What does it cost to align the spins of Kr²⁷⁺?

Kr²⁷⁺ (fluorine-like krypton) has 9 electrons and a fixed nucleus, with H = Σᵢ(−½∇ᵢ² − 36/rᵢ) + W (continuum, nonrelativistic, atomic units), where W sums 1/rᵢⱼ over 36 pairs. Bound the lowest energy E(S) at total spin S = 1/2, 3/2, 5/2, 7/2 and 9/2, and compare it with the ground state's, E₀.

Bounds, including those on the percentage cost of full polarization, are rounded outwards (lower ones down, upper ones up). Gaps and percentages come from the printed numbers.

The Hartree–Fock determinant 1s² 2s² 2p⁵ ²P° gives E₀ ≤ −2184.4. A multiplet of spin S or more has a component with 9/2 + S electrons up and 9/2 − S down, which fill levels separately. Without W, shell n holds n² of each at −648/n²:

S | up, by shell | down, by shell | Σ 1/(2n²) | E(S) ≥
1/2 | 1 + 4 | 1 + 3 | 15/8 | −2430.0
3/2 | 1 + 4 + 1 | 1 + 2 | 65/36 | −2340.0
5/2 | 1 + 4 + 2 | 1 + 1 | 125/72 | −2250.0
7/2 | 1 + 4 + 3 | 1 | 5/3 | −2160.0
9/2 | 1 + 4 + 4 | 0 | 11/9 | −1584.0

This already excludes S ≥ 7/2 for the ground state. Smearing the 9 electrons to Gaussians of width s lowers their repulsion, and their difference from a screening charge (charges q shaped like exp(−r²/a²)) has a positive Coulomb energy. Dropping that square gives Onsager's inequality W ≥ Σᵢu(rᵢ) − D, with u(r) = maxₛ[Σq erf(r/√(a² + s²))/r − 1/(√(2π)s)] and D = ΣΣqq′/√(π(a² + a′²)). That leaves independent electrons, whose lowest levels we add up. In −½∇² − 36/r + u with no condition on the spin, (q, a) = (1.56, 0.041), (3.65, 0.11), (3.77, 0.2) gives D ≤ 255.61 and, per electron, the lower bounds 1s² −577.74, 2s² −119.96, 2p⁵ −115.32, so E₀ ≥ −1972.00 − 255.61 ≥ −2227.7.

Refitting the screening for each S, and taking a determinant of that spin, brackets each excitation energy:

S | determinant | E(S) ≤ | E(S) ≥ | E(S) − E₀
1/2 | 1s² 2s² 2p⁵ | −2184.4 | −2227.7 | 0 to 43.3
3/2 | 1s² 2s² 2p⁴ 3s | −2120.7 | −2160.4 | 24.0 to 107.0
5/2 | 1s² 2s² 2p³ 3s 3p | −2054.1 | −2089.8 | 94.6 to 173.6
7/2 | 1s² 2s 2p³ 3s 3p² | −1982.2 | −2013.8 | 170.6 to 245.5
9/2 | 1s 2s 2p³ 3s 3p³ | −1448.8 | −1467.8 | 716.6 to 778.9

Here are the certificates for four of these rows. For S = 1/2, (q, a) = (1.56, 0.041), (3.65, 0.11), (3.77, 0.2) and D ≤ 255.61 (the unrounded sum of self-energies near 23.7, 48.3, 28.4 and cross terms near 54.7, 32.5, 68.0). For S = 3/2, (q, a) = (1.76, 0.043), (4.72, 0.13), (2.46, 0.3) and D ≤ 229.81 (the unrounded sum of self-energies near 28.7, 68.4, 8.05 and cross terms near 68.5, 16.1, 40.1). For S = 7/2, (q, a) = (1.84, 0.045), (3.48, 0.13), (3.62, 0.37) and D ≤ 190.25 (the unrounded sum of self-energies near 30.0, 37.2, 14.1 and cross terms near 52.5, 20.2, 36.2). For S = 9/2, (q, a) = (1.26, 0.06), (3.28, 0.14), (4.42, 0.38) and D ≤ 149.07 (the unrounded sum of self-energies near 10.6, 30.7, 20.5 and cross terms near 30.6, 16.3, 40.4). Lower bounds on the filled levels:

subshell | S = 1/2 | S = 3/2 | S = 7/2 | S = 9/2
1s | 1↑ 1↓ −577.74 | 1↑ 1↓ −582.16 | 1↑ 1↓ −589.57 | 1↑ −602.48
2s | 1↑ 1↓ −119.96 | 1↑ 1↓ −122.25 | 1↑ −126.22 | 1↑ −129.91
2p | 3↑ 2↓ −115.32 | 3↑ 1↓ −118.00 | 3↑ −122.60 | 3↑ −127.26
3s | empty | 1↑ −49.75 | 1↑ −50.99 | 1↑ −51.98
3p | empty | empty | 2↑ −49.66 | 3↑ −50.84

So E(1/2) ≥ −1972.00 − 255.61 ≥ −2227.7, E(3/2) ≥ −1930.57 − 229.81 ≥ −2160.4, E(7/2) ≥ −1823.47 − 190.25 ≥ −2013.8 and E(9/2) ≥ −1318.67 − 149.07 ≥ −1467.8. As −2160.4 > −2184.4, every ground state of Kr²⁷⁺ has S = 1/2. Between neighbouring rows the bounds prove E(1/2) < E(3/2), E(3/2) < E(5/2), E(5/2) < E(7/2) and E(7/2) < E(9/2).

Each gap, split by evaluating the steps in the determinant, against its exchange energy X (uncertified):

S | gap | smearing loss | dropped square | the rest | X | gap/X
1/2 | 43.3 | 20.8 | 22.0 | 0.5 | 52.7 | 0.82
3/2 | 39.7 | 19.1 | 20.2 | 0.4 | 49.7 | 0.80
5/2 | 35.7 | 17.2 | 18.1 | 0.4 | 47.7 | 0.75
7/2 | 31.6 | 15.1 | 16.1 | 0.4 | 47.2 | 0.67
9/2 | 19.0 | 7.6 | 11.2 | 0.2 | 39.5 | 0.48

From S = 1/2 to 9/2 the antiparallel pairs, which no Fermi hole keeps apart, go from 20 to 0, and the smearing loss from 39% to 19% of X. Full polarization costs between 32.8% and 35.0% of the total binding energy.